Certified correlations of the spin-½ XXZ bond-alternating chain with a field along z

Each cell n ∈ ℤ has spins aₙ and bₙ of length ½ (ħ = 1), and

H = Σₙ [aˣₙbˣₙ + aʸₙbʸₙ + 0.5 (aᶻₙbᶻₙ + bˣₙaˣₙ₊₁ + bʸₙaʸₙ₊₁) + 0.25 bᶻₙaᶻₙ₊₁ − 0.75 (aᶻₙ + bᶻₙ)].

Bound the mean of O = bˣₙaˣₙ₊₁ + bʸₙaʸₙ₊₁, averaged over n, in every ground state, and then other correlations.

Bounds are rounded outwards (lower ones down, upper ones up). Widths come from the printed bounds.

The spectrum of O runs from −0.5 to 0.5. A matrix-product state of bond dimension χ = 48 has energy at most U = −0.7199 per cell. A ground state of H is a trial state for H + tΣₙO, so if that operator's energy is at least L(t), then t⟨O⟩ ≥ L(t) − U.

For t = 1, that operator is the sum of the translates of

K = 0.5 (aˣ₁bˣ₁ + aʸ₁bʸ₁) + 0.5 (aˣ₂bˣ₂ + aʸ₂bʸ₂) + 0.25 aᶻ₁bᶻ₁ + 0.25 aᶻ₂bᶻ₂ + 1.5 (bˣ₁aˣ₂ + bʸ₁aʸ₂) + 0.25 bᶻ₁aᶻ₂ − 0.1 aᶻ₁ − 0.65 aᶻ₂ − 0.65 bᶻ₁ − 0.1 bᶻ₂.

The lowest sectors of K begin at −0.755 for total Sᶻ = −1, −1.055 for 0 and −1.048 for 1. So ⟨O⟩ ≥ (−1.055 + 0.7199)/1 ≥ −0.336.

For t = −0.5, take

K = 0.5 (aˣ₁bˣ₁ + aʸ₁bʸ₁) + 0.5 (aˣ₂bˣ₂ + aʸ₂bʸ₂) + 0.25 aᶻ₁bᶻ₁ + 0.25 aᶻ₂bᶻ₂ + 0.25 bᶻ₁aᶻ₂ − 0.36 aᶻ₁ − 0.39 aᶻ₂ − 0.39 bᶻ₁ − 0.36 bᶻ₂.

The lowest sectors of K begin at −0.630 for total Sᶻ = 0, −0.629 for 1 and −0.5625 for 2. So ⟨O⟩ ≤ (−0.630 + 0.7199)/(−0.5) ≤ −0.179.

Averaged over translations, any state's density matrix on the consecutive sites a₁, b₁, a₂, b₂, a₃, b₃, a₄, b₄ (written a₁…b₄) has equal marginals on its first and last six spins. Minimizing the energy over all such matrices, at round values of t picked with hindsight from the optimization below, gives:

t | L(t) | ⟨O⟩
−1 | −0.727 | ≤ 0.008
−0.5 | −0.628 | ≤ −0.183
−0.2 | −0.6826 | ≤ −0.186
0.2 | −0.7754 | ≥ −0.278
0.5 | −0.856 | ≥ −0.273
1 | −1.007 | ≥ −0.288

With t optimized for each side, and shown rounded, the interval closes as follows. Each row rests on separate certificates, which are not printed. Widths are fractions of the operator's spectral range.

best cluster tried of each length, by L(0) | L(0) | best t (lower, upper) | ⟨O⟩ | width | time
a₁b₁a₂ | −0.820 | 2.5297, −0.50 | −0.392 to −0.145 | 25% | 0.04 s
a₁…b₂ | −0.751 | 0.776, −0.476 | −0.329 to −0.182 | 15% | 0.05 s
a₁…a₃ | −0.739 | 0.60, −0.48 | −0.312 to −0.183 | 13% | 0.08 s
a₁…b₃ | −0.739 | 0.86, −0.49 | −0.299 to −0.183 | 12% | 0.1 s
a₁…a₄ | −0.7296 | 0.50, −0.35 | −0.278 to −0.190 | 8.8% | 0.2 s
a₁…b₄ | −0.7269 | 0.38, −0.31 | −0.270 to −0.192 | 7.8% | 0.6 s

Without any U, a₁…b₄ allows −0.5 to 0.5; with U = −0.62499 (χ = 1), −0.365 to 0.006; with U = −0.7133 (χ = 2), −0.284 to −0.174; with U = −0.71898 (χ = 4), −0.272 to −0.189.

The same method bounds other means. The last two columns, from the density matrix that gives L(0) and from the trial state, are uncertified.

operator | spectral range | proved on a₁…b₄ | width | at L(0) | trial state
aˣₙbˣₙ + aʸₙbʸₙ | 1 | −0.359 to −0.239 | 12% | −0.297 | −0.295
aᶻₙbᶻₙ | 0.5 | −0.120 to 0.003 | 25% | −0.061 | −0.058
bˣₙaˣₙ₊₁ + bʸₙaʸₙ₊₁ | 1 | −0.270 to −0.192 | 7.8% | −0.232 | −0.220
bᶻₙaᶻₙ₊₁ | 0.5 | −0.072 to 0.014 | 17% | −0.032 | −0.026
aᶻₙ | 1 | 0.088 to 0.269 | 18% | 0.183 | 0.187
aᶻₙaᶻₙ₊₁ | 0.5 | −0.027 to 0.054 | 16% | 0.010 | 0.014
aˣₙaˣₙ₊₁ + aʸₙaʸₙ₊₁ | 1 | 0.134 to 0.222 | 8.8% | 0.180 | 0.170
aᶻₙbᶻₙ₊₁ | 0.5 | 0.002 to 0.067 | 13% | 0.035 | 0.035
aˣₙbˣₙ₊₁ + aʸₙbʸₙ₊₁ | 1 | −0.189 to −0.091 | 9.8% | −0.143 | −0.133

The signs of ⟨aᶻₙbᶻₙ⟩, ⟨bᶻₙaᶻₙ₊₁⟩ and ⟨aᶻₙaᶻₙ₊₁⟩ stay open.